Replacing the long-range repulsion in a C₁₁H₁₁ radical with one hexagon by a short-range lower bound

The molecule is C₁₁H₁₁, with the SMILES [CH2]c1cc(C=C)cc(C=C)c1. Its 11 carbons, numbered in that order, have one π orbital each, and the 11 bonds are 1–2–3–4–5–6, 7–8–9–10, 2–11, 4–7 and 8–11. The Hamiltonian is H = −t Σ hᵢⱼ + U Σ nᵢ↑nᵢ↓ + Σ Vᵢⱼ(nᵢ − 1)(nⱼ − 1), where hᵢⱼ = Σσ (c†ᵢσ cⱼσ + h.c.) hops along a bond. Here t = 2.4 eV and U = 11.26 eV. The geometry is idealized as flat, with bonds of 1.4 Å, regular rings, radial bonds from the rings and 120° angles in the chains; 7–4–5–6 and 7–8–9–10 are trans. The last sum has each pair of atoms once. At r Å apart, Vᵢⱼ is Ohno's form U/√(1 + (Ur/14.4)²) rounded to 0.01 eV, which at the shortest distances gives 7.59 eV at 1.40 Å, 5.25 eV at 2.425 Å and 4.68 eV at 2.80 Å.

E₀ is the lowest energy of this finite Pariser–Parr–Pople model with 11 π electrons. How much of the repulsion can a short-range model keep, while staying below it as an operator?

Bounds are rounded outwards (lower ones down, upper ones up), and the uniform repulsion W is rounded down. Errors come from the printed numbers.

Up to one-body terms the repulsion is ½Σᵢⱼ Vᵢⱼnᵢnⱼ, with Vᵢᵢ = U. Some of its rows are:
atom 1: 11.26, 7.59, 5.25, 3.67, 2.87, 2.77, 3.28, 3.67, 2.87, 2.77, 5.25
atom 2: 7.59, 11.26, 7.59, 5.25, 3.67, 3.28, 4.68, 5.25, 3.67, 3.28, 7.59
atom 3: 5.25, 7.59, 11.26, 7.59, 5.25, 4.68, 5.25, 4.68, 3.28, 2.77, 5.25
atom 4: 3.67, 5.25, 7.59, 11.26, 7.59, 5.25, 7.59, 5.25, 3.67, 2.87, 4.68
atom 5: 2.87, 3.67, 5.25, 7.59, 11.26, 7.59, 5.25, 3.67, 2.87, 2.31, 3.28
atom 6: 2.77, 3.28, 4.68, 5.25, 7.59, 11.26, 3.67, 2.87, 2.31, 1.95, 2.77

Put xᵢ = nᵢ − 1, so that Σxᵢ = 0; all eigenvalues below are on such neutral vectors. If V − W is positive semidefinite on them, dropping ½x·(V − W)x can only lower the energy. This is Onsager's argument, and it leaves the repulsion W and a one-body potential. The simpler model's ground state, tried in the full H, also gives an upper bound. A uniform on-site W can be as large as V's least eigenvalue, 1.715 eV, whose charge pattern is (0.08, −0.40, 0.36, −0.43, 0.17, −0.10, 0.34, −0.43, 0.17, −0.10, 0.36). With W = 1.71 eV, the dropped term's mean in H's numerical ground state is spread over V's eigenvectors as follows.

eigenvalue v | ⟨x²⟩ along it | ½(v − 1.71)⟨x²⟩
1.715 | 0.8135 | 0.002
2.203 | 0.6241 | 0.154
2.485 | 0.5369 | 0.208
3.351 | 0.5782 | 0.474
4.019 | 0.5314 | 0.614
5.239 | 0.2912 | 0.514
6.179 | 0.2270 | 0.507
9.401 | 0.1590 | 0.611
13.752 | 0.0977 | 0.588
17.318 | 0.0650 | 0.507

A small semidefinite program then chooses, for each of three ranges, a W that is positive semidefinite on neutral vectors and makes that mean nearly least, and V − W ⪰ 0 is checked exactly after rounding. The table has one entry of each symmetry class where some W isn't 0.

atom or pair | V | W on-site | W up to one bond | W up to two bonds
1 | 11.26 | 6.17 | 5.48 | 9.02
2 | 11.26 | 0.14 | 5.22 | 6.96
3 | 11.26 | 2.96 | 4.64 | 6.05
4 | 11.26 | 0.14 | 3.80 | 4.55
5 | 11.26 | 2.85 | 4.79 | 5.86
6 | 11.26 | 3.00 | 6.59 | 5.52
7 | 11.26 | 3.78 | 3.86 | 5.83
1–2 | 7.59 | 0 | 2.38 | 4.53
2–3 | 7.59 | 0 | 1.72 | 3.11
3–4 | 7.59 | 0 | 1.27 | 1.78
4–5 | 7.59 | 0 | 1.14 | 2.09
4–7 | 7.59 | 0 | 1.23 | 1.87
5–6 | 7.59 | 0 | 2.37 | 2.20
1–3 | 5.25 | 0 | 0 | 1.89
2–4 | 5.25 | 0 | 0 | 0.19
3–5 | 5.25 | 0 | 0 | 0.41
3–7 | 5.25 | 0 | 0 | 0.37
3–11 | 5.25 | 0 | 0 | 1.02
4–6 | 5.25 | 0 | 0 | 0.14
4–8 | 5.25 | 0 | 0 | −0.12
5–7 | 5.25 | 0 | 0 | 0.94

Each interacting model's energy is certified by Barta's inequality in Lieb's cone of spin-reflection-positive states, in about 1.3 s. The best determinant found gives −21.903 eV, which is 1.470 eV above the last row's upper bound. Errors are measured from that bound, as shares of this correlation energy.

W | largest eigenvalue of V − W | dropped term's mean in H's state | Σ⟨nᵢ↑nᵢ↓⟩ in the simpler model | E₀ ≥ | E₀ ≤ | lower bound's error
none (Hartree) | 17.32 | 7.535 | 2.65 | −32.550 | −21.462 | 624%
uniform on-site | 15.61 | 4.179 | 2.34 | −28.281 | −22.452 | 334%
on-site | 14.97 | 3.084 | 2.17 | −26.968 | −22.722 | 245%
up to one bond | 9.55 | 1.334 | 2.07 | −24.813 | −23.250 | 98%
up to two bonds | 8.60 | 0.586 | 2.01 | −24.000 | −23.325 | 43%
all of V | 0.00 | 0.000 | 1.96 | −23.374 | −23.373 | –

Cutting V off in the fluctuations x, while keeping the one-body potential, isn't safe. Taking U alone or U and the bonds' Vᵢⱼ as W leaves least eigenvalues of −9.55 and −10.99 eV in V − W, and gives energies of about −13.373 and −30.055 eV, the first of which is above E₀.